Delsarte–Yudin and Cohn–Woo three-point bounds for 37 particles on the sphere S⁴ with the Riesz repulsion 1/r⁵

N = 37 classical particles lie on the unit sphere in ℝ⁵, and r is the chord between two. The energy E sums 1/r⁵ over all 666 pairs, and E₀ is its minimum.

Bounds are rounded outwards (lower ones down, upper ones up). The percentages that pairs and triples leave or close come from the printed bounds, and shares of the slack are rounded so that they add up.

With t = x·y = 1 − r²/2, a pair has f(t) = 1/(2 − 2t)^(5/2). The zonal polynomials of S⁴ are P₁ = t, P₂ = (5t² − 1)/4, P₃ = (7t³ − 3t)/4, P₄ = (21t⁴ − 14t² + 1)/8, P₅ = (33t⁵ − 30t³ + 5t)/8, P₆ = (429t⁶ − 495t⁴ + 135t² − 5)/64, … By the addition theorem, each structure factor S_k = 1 + (2/37) Σ_pairs P_k(t) is a sum of squares. For h = Σ c_k P_k,
E = 684.5 c₀ − 18.5 h(1) + Σ_pairs (f − h) + 18.5 Σ_(k≥1) c_k S_k,
so E₀ ≥ 684.5 c₀ − 18.5 h(1) if h ≤ f and c₁, c₂, … ≥ 0.

Where should h touch f? The uniform moments are ⟨t^j⟩ = 0, 1/5, 0, 3/35, 0, 1/21, … If S₁ to S_m vanished, a particle's 36 partners would have Σ t^j = 37⟨t^j⟩ − 1 = −1, 32/5, −1, 76/35, −1, 16/21, … up to j = m. Rule m, the Gauss or Radau quadrature for these sums, puts w partners at each root t of a polynomial. As f's derivatives are nonnegative, its Hermite interpolant there is an h ≤ f. Each has c_k ≥ 0, and proves E₀ ≥ 18.5 Σ w f. The last column is the rule's own 1 + Σ w P_(m+1)(t), which no real configuration can make negative. All entries are calculated from the unrounded t and w.
m | polynomial | t (w) | f(t) | lower bound | S_(m+1)
1 | 36t + 1 | −1/36 (36) | 0.1651 | 109 | −8.0
2 | (t + 1)(175t − 27) | −1 (5.68), 0.154 (30.32) | 0.03125, 0.2688 | 154.0 | −8.0
3 | 155t² + 20t − 27 | −0.487 (16.43), 0.358 (19.57) | 0.06558, 0.5349 | 213.5 | −2.4
4 | (t + 1)(189t² − 14t − 27) | −1 (1.43), −0.343 (18.41), 0.417 (16.17) | 0.03125, 0.08461, 0.6806 | 233.1 | −1.3
5 | 119t³ + 70t² − 31t − 10 | −0.784 (4.14), −0.244 (17.2), 0.440 (14.66) | 0.04160, 0.1024, 0.7516 | 239.60 | 2.1
At m = 6, the rule has a root outside (−1, 1). Rule 5 has S₇ = 3.3, S₈ = −0.34, S₉ = −0.27, S₁₀ = 1.6, S₁₁ = 1.1. Imposing S_k ≥ 0 up to k = 20 gives 240.09.

For an explicit h of degree 5, round the nodes to −0.8, −0.8, −0.2, −0.2, 0.4, 0.4 (doubled where h is tangent). Calculated unrounded and shown to 5 decimals, f's divided differences are
order 0: 0.04067, 0.04067, 0.11207, 0.11207, 0.63394, 0.63394
order 1: 0.05648, 0.119, 0.23347, 0.86979, 2.64141
order 2: 0.10419, 0.19079, 1.06053, 2.9527
order 3: 0.14433, 0.72479, 3.15362
order 4: 0.48372, 2.02403
order 5: 1.28359
h = 0.04067 + 0.05648(t + 0.8) + 0.10419(t + 0.8)² + 0.14433(t + 0.8)²(t + 0.2) + 0.48372(t + 0.8)²(t + 0.2)² + 1.28359(t + 0.8)²(t + 0.2)²(t − 0.4)
= 0.17025 + 0.38509t + 0.7355t² + 1.77923t³ + 2.53747t⁴ + 1.28359t⁵
= 0.53484 + 1.45323 P₁ + 1.94171 P₂ + 1.6835 P₃ + 0.96665 P₄ + 0.31117 P₅.
Here f − h = (t + 0.8)²(t + 0.2)²(t − 0.4)² f⁽⁶⁾(ξ)/720 ≥ 0, h(1) = 6.8911 and E₀ ≥ 238.6.

Could real particles follow rule 5? Call its shells A, B, C. The polynomials ℓ_a = Σ ℓ_ak P_k that are 1 on shell a and 0 on the others are 0.1405 − 0.2961 P₁ + 1.2113 P₂, 0.3916 − 0.9331 P₁ − 2.1682 P₂, 0.4679 + 1.2293 P₁ + 0.9569 P₂. Sums of their products would be uniform averages, so a pair in shell c, at t, would carry 37 Σ ℓ_ak ℓ_bk P_k(t)/n_k − ℓ_a(1)δ_bc − ℓ_b(1)δ_ac triangles with the other sides a and b, where n_k = 1, 5, 14 counts harmonics. The table uses the unrounded t and ℓ, and takes each triangle on one of its sides.
ab on c | Gram determinant | count
AA on A | −1.806 | 0.119
AB on A | −0.588 | −0.452
AC on A | 0.118 | 3.476
BB on A | 0.173 | 7.059
BC on A | 0.301 | 10.593
CC on A | −0.304 | 0.589
BB on B | 0.792 | 7.34
BC on B | 0.74 | 7.159
CC on B | 0.46 | 4.948
CC on C | 0.59 | 7.686
The count is negative for AB on A. The count is positive, although a negative determinant forbids the triangle, for AA on A and CC on A.

For three distinct particles x, y, z let u = x·y, v = x·z, p = y·z − uv and q = (1 − u²)(1 − v²). The zonal polynomials of the azimuths about x become Q₀ = 1, Q₁ = p, Q₂ = (4p² − q)/3, Q₃ = 2p³ − pq, Q₄ = (16p⁴ − 12p²q + q²)/5, Q₅ = (16p⁵ − 16p³q + 3pq²)/3, … Averaged over triples, M_k[i, j] = 35⟨u^i v^j Q_k⟩ + ⟨u^(i+j) (1 − u²)^k⟩ is positive semidefinite, by the same addition theorem, and the Gram determinant requires q ≥ p². A semidefinite program adds this up to total degree D, and interval arithmetic verifies its bound.
D | moments | nearest shells t (w) with w > 0.06, uncertified | lower bound | seconds
10 | 66 | …, −0.87 (1.9), −0.52 (6.2), −0.18 (13.6), 0.44 (13.8), 0.52 (0.4) | 240.90 | 0.2
12 | 101 | …, −0.54 (4.9), −0.21 (13.1), −0.01 (1.7), 0.44 (12.8), 0.51 (1.3) | 241.81 | 0.6
14 | 146 | …, −0.61 (3.3), −0.37 (6.2), −0.14 (10.4), 0.24 (1.1), 0.45 (13.3) | 242.30 | 4.5
16 | 203 | …, −0.48 (6.3), −0.23 (7), −0.08 (6.2), 0.37 (2.3), 0.46 (11.6) | 242.80 | 30

The best of 1000 numerical descents has, numerically, 8 kinds of site, with t from −1 to 0.566. Its verified energy gives 242.80 ≤ E₀ ≤ 246.68. Pairs alone leave 2.7% of the upper bound. Triples close 12.3% of that at D = 10, 26.1% at D = 12, 33.5% at D = 14 and 41.1% at D = 16, leaving 1.6%.

At D = 12 the gain over pairs (uncertified) falls to 79% without M₀, 10% without M₁, 50% without M₂ and 72% without M₃. It stays above 95% without any one of q ≥ p², M₄ and M₅. These tests don't cover the other constraints. At D = 16, S₁ to S₉ are 0, 0.0022, 0, 0.0058, 0.11, 2.3, 2.0, 0.75, 0.12 in the relaxed optimum (where 0 means under 10⁻⁴) and 0.00010, 0.0059, 0.0096, 0.015, 0.13, 2.6, 1.4, 0.95, 0.34 in the trial. On the trial, the certificate's slack comes from penalized triangles (28%), M₄ (16%), M₂ (15%), M₅ (14%), M₃ (13%), M₁ (7%) and smaller terms (7%). No pair's slack can exceed the gap, so interval bounds on it show that a ground state has every r ≥ 0.52.